Two qubits with ZZ coupling, and two modes with transverse and longitudinal coupling

With Pauli matrices X, Y, Z and untruncated oscillators a and b, in units of a's quantum,
H = Z₁ + Z₂ − 0.25Z₁Z₂ + a†a + 0.5b†b + 0.3X₂(a + a†) + 0.3(Z₁ + Z₂)(b + b†).
Bound the ground energy E from below, by sums of squares and by constraints on the ground state's moments.

Bounds are rounded outwards (lower ones down, upper ones up). Gaps and percentages come from the printed numbers.

H is real and commutes with Z₁ and Z₂(−1)^(a†a). A Ritz state with up to 16 quanta gives E ≤ −2.98876177, which is S ≈ 0.739 below the uncoupled level at −2.250. Dropping the squares A†A with A = 0.3X₂ + a and 0.5A†A with A = 0.6(Z₁ + Z₂) + b leaves −0.45 + Z₁ + Z₂ − 0.61Z₁Z₂, so E ≥ −3.0600, a gap of 0.096 S.

Any other squares A†A may be dropped too, if what remains acts on the qubits alone. Letting A combine a, a†, b, b† and qubit operators of the same symmetry gives −2.9919, closing 96% of that gap. Further terms in A, the best pair first, with the runners-up in brackets:
iY₂b and iY₂b†: −2.98956, 99% closed (in their place, the pair with iZ₁Y₂b would reach about −2.98956 and that with iY₂a −2.98956).
Z₁X₂b and Z₁X₂b†: −2.98888, 99.8% closed (in their place, the pair with X₂b would reach about −2.98888 and that with Z₁Z₂a −2.98932).

Pruned and rounded, such a certificate is H = R + Σ Qᵢⱼvᵢ†vⱼ, with Q positive semidefinite and given by its lower triangle:
v = (X₂, iY₂, Z₁X₂, iZ₁Y₂, a, a†, iY₂b),
Q = [0.662; −0.238, 0.422; 0.036, 0.167, 0.409; 0.01, 0.02, −0.21, 0.596; 0.242, −0.057, 0.056, 0.057, 0.983; 0.058, −0.057, −0.056, 0.057, 0, 0.017; −0.3, 0, 0, 0.3, 0, 0, 0.5].
Expanding reproduces H's terms with oscillators, here up to adjoints:
X₂a: 0.242 + 0.058 = 0.3
Z₁b: 0.3
Z₂b: 0.3
a†a: 0.983 + 0.017 = 1
b†b: 0.5
iY₂a: 0.057 − 0.057 = 0
Z₁X₂a: 0.056 − 0.056 = 0
iZ₁Y₂a: −0.057 + 0.057 = 0
What remains is R = −2.106 + 0.888Z₁ + 0.104Z₂ + 0.104Z₁Z₂, whose lowest eigenvalue gives E ≥ −2.994. This short version closes 93% of the first gap.

Allowing every A that is linear in the oscillators is the same as minimizing ⟨H⟩ over moments of degree 2 with all ⟨A†A⟩ ≥ 0, and gives −2.9887651. An eigenstate also has ⟨[H, O]⟩ = 0.
A ground state has ⟨O†[H, O]⟩ ≥ 0 as well, since O cannot lower its energy. The cases that limit the fourth moments are
O = a²: ⟨0.6X₂a†²a + 2a†²a²⟩ ≤ 0.
O = ab: ⟨0.3(Z₁a†b†a + Z₂a†b†a + X₂a†b†b) + 1.5a†b†ab⟩ ≤ 0.
O = b²: ⟨0.6(Z₁b†²b + Z₂b†²b) + b†²b²⟩ ≤ 0.

In the table O runs over the products whose commutator fits the degree, and ⟨Oᵢ†[H, Oⱼ]⟩ is a positive matrix. A row keeps the bound from a subset of its constraints if that came out higher.
constraints | moments | lower bound | gap/S | time
degree 2: squares | 35 | −2.9887651 | 4.5e-6 | 10 ms
and [H, O] | 35 | −2.9887643 | 3.4e-6 | 20 ms
and O†[H, O] | 35 | −2.9887643 | 3.4e-6 | 40 ms
degree 4: squares alone | 151 | −2.9887651 | 4.5e-6 | 0.1 s
and O†[H, O] for O = a², ab, b² | 151 | −2.98876183 | 8.1e-8 | 0.1 s
and [H, O] | 151 | −2.98876181 | 5.4e-8 | 0.1 s
and O†[H, O] | 151 | −2.98876181* | 5.4e-8 | 0.2 s
*Proved, but the solver was too inaccurate to tell whether these constraints give more.
Squares of degree 4 alone gain nothing, as their quartic terms cannot cancel. The solver's residuals are bounded with the ground state's ‖aᵏψ‖ ≤ 0.3ᵏ and ‖bᵏψ‖ ≤ 1.2ᵏ, which follow from taking those powers for O. Maximizing ⟨H⟩ under the last row's constraints gives E ≤ −2.9887617 with no trial state.

With ⟨H⟩ held below the Ritz bound, the sixth row encloses these moments of the equal mixture of ground states:
moment | first row's optimum (uncertified) | proved
⟨Z₁⟩ | −1.000 | [−1.0000, −0.9999]
⟨Z₂⟩ | −0.992 | [−0.9921, −0.9920]
⟨Z₁Z₂⟩ | 0.992 | [0.9920, 0.9921]
⟨X₂a⟩ | −0.064 | [−0.0636, −0.0635]
⟨Z₁b⟩ | −1.195 | [−1.1953, −1.1952]
⟨Z₂b⟩ | −1.187 | [−1.1868, −1.1867]
⟨a²⟩ | 0.019 | [0.0190, 0.0191]
⟨a†a⟩ | 0.004 | [0.0043, 0.0044]
⟨b†b⟩ | 1.429 | [1.4286, 1.4287]